Lower bounds from smaller clusters, for charges (+3, −2, −1, −1) of masses (∞, 3, 1, 1)

Four point charges move in continuous three-dimensional space, with H = Σ pᵢ²/2mᵢ + Σᵢ<ⱼ qᵢqⱼ/rᵢⱼ and ħ = 1. Particles 1 to 4 have charges +3, −2, −1, −1 and masses ∞, 3, 1, 1. E is the bottom of the spectrum, with identical particles symmetric in space. Labels such as 12 name groups of particles. Bound E by splitting H.

Bounds are rounded outwards (lower ones down, upper ones up). Gaps, and percentages of them, come from the printed numbers.

If H is split into pieces, E is at least the sum of their ground energies. An attraction −g/r with kinetic energy νk²/2, where the momentum k is conjugate to the separation, has the ground energy −g²/(2ν). An isolated pair has ν = 1/mᵢ + 1/mⱼ:
attracting pairs | g | ν | energy alone
12 | 6 | 1/3 | −54
13, 14 | 3 | 1 | −4.5

Drop the repulsions (23, 24, 34) and divide each particle's kinetic energy equally among its attractions. Rounded down, the pairs get ν₁₂ = 1/3; ν₁₃ = ν₁₄ = 1, so E ≥ −½[36/(1/3) + 2 × 9/1] = −63.00. Letting each k mix in the other particles' momenta was found to gain under 2%.

A triple can also keep part of a repulsion. Each takes a positive part of the kinetic form, which fixes its three ν (rounded here, with their shares of the isolated values; the rest of each is spent in triples that lack that pair). Its energy is at least inf (hφ)/φ for its Hamiltonian h and any φ > 0 (Barta). Here log φ is a polynomial of 255 terms in compactified distances, and Bernstein expansions verify the infimum. With optimized shares:
123 (and likewise 124): potential −3/r₁₂ − 2.07/r₁₃ + 2/r₂₃, with ν₁₂ = 0.1667 (50%), ν₁₃ = 0.1550 (16%), ν₂₃ = 0.3025 (23%). Its pair 12 alone would have −26.99, and the triple is above −27.111.
134: potential −0.93/r₁₃ − 0.93/r₁₄ + 1/r₃₄, with ν₁₃ = 0.8441 (84%), ν₁₄ = 0.8441 (84%), ν₃₄ = 1.6569 (83%). Its pair 13 alone would have −0.512, and the triple is above −0.523.
So E ≥ −2 × 27.111 − 0.523 ≥ −54.75.

From above, 200 correlated Gaussians give E ≤ −54.54, in ball arithmetic. Relative to that energy:
pieces | E ≥ | gap | seconds
pairs, equal shares | −63.00 | 16% | –
triples | −54.75 | 0.39% | 31
Thus −54.75 ≤ E ≤ −54.54, from the row for triples. Triples close 98% of the gap that pairs leave.

The rest is uncertified. The triples' own trial energies add up to −54.55, so up to about 95% of their gap comes from bounding them, and the rest from the splitting. With the repulsions dropped, the best triples would give about −63.0. In the Gaussian state the repulsion is 2.82 (23, 24) and 0.320 (34), or 37% of the pairs' gap of 8.46. Each triple's mean in that state exceeds its bound. The last column is the loss, relative to |E|, of the best splitting without that triple and its copies.
triple | mean | excess, over all copies | loss without it
123 (×2) | −27.015 | 0.192 | 12%
134 | −0.514 | 0.009 | 0.88%

The relaxations' optimal ⟨1/r⟩, beside the Gaussian state's:
pairs | coupling | triples' optimum | Gaussians
12 | −6 | 18 | 18.0
13, 14 | −3 | 0.72 | 0.711
23, 24 | +2 | 0.71 | 0.705
34 | +1 | 0.30 | 0.320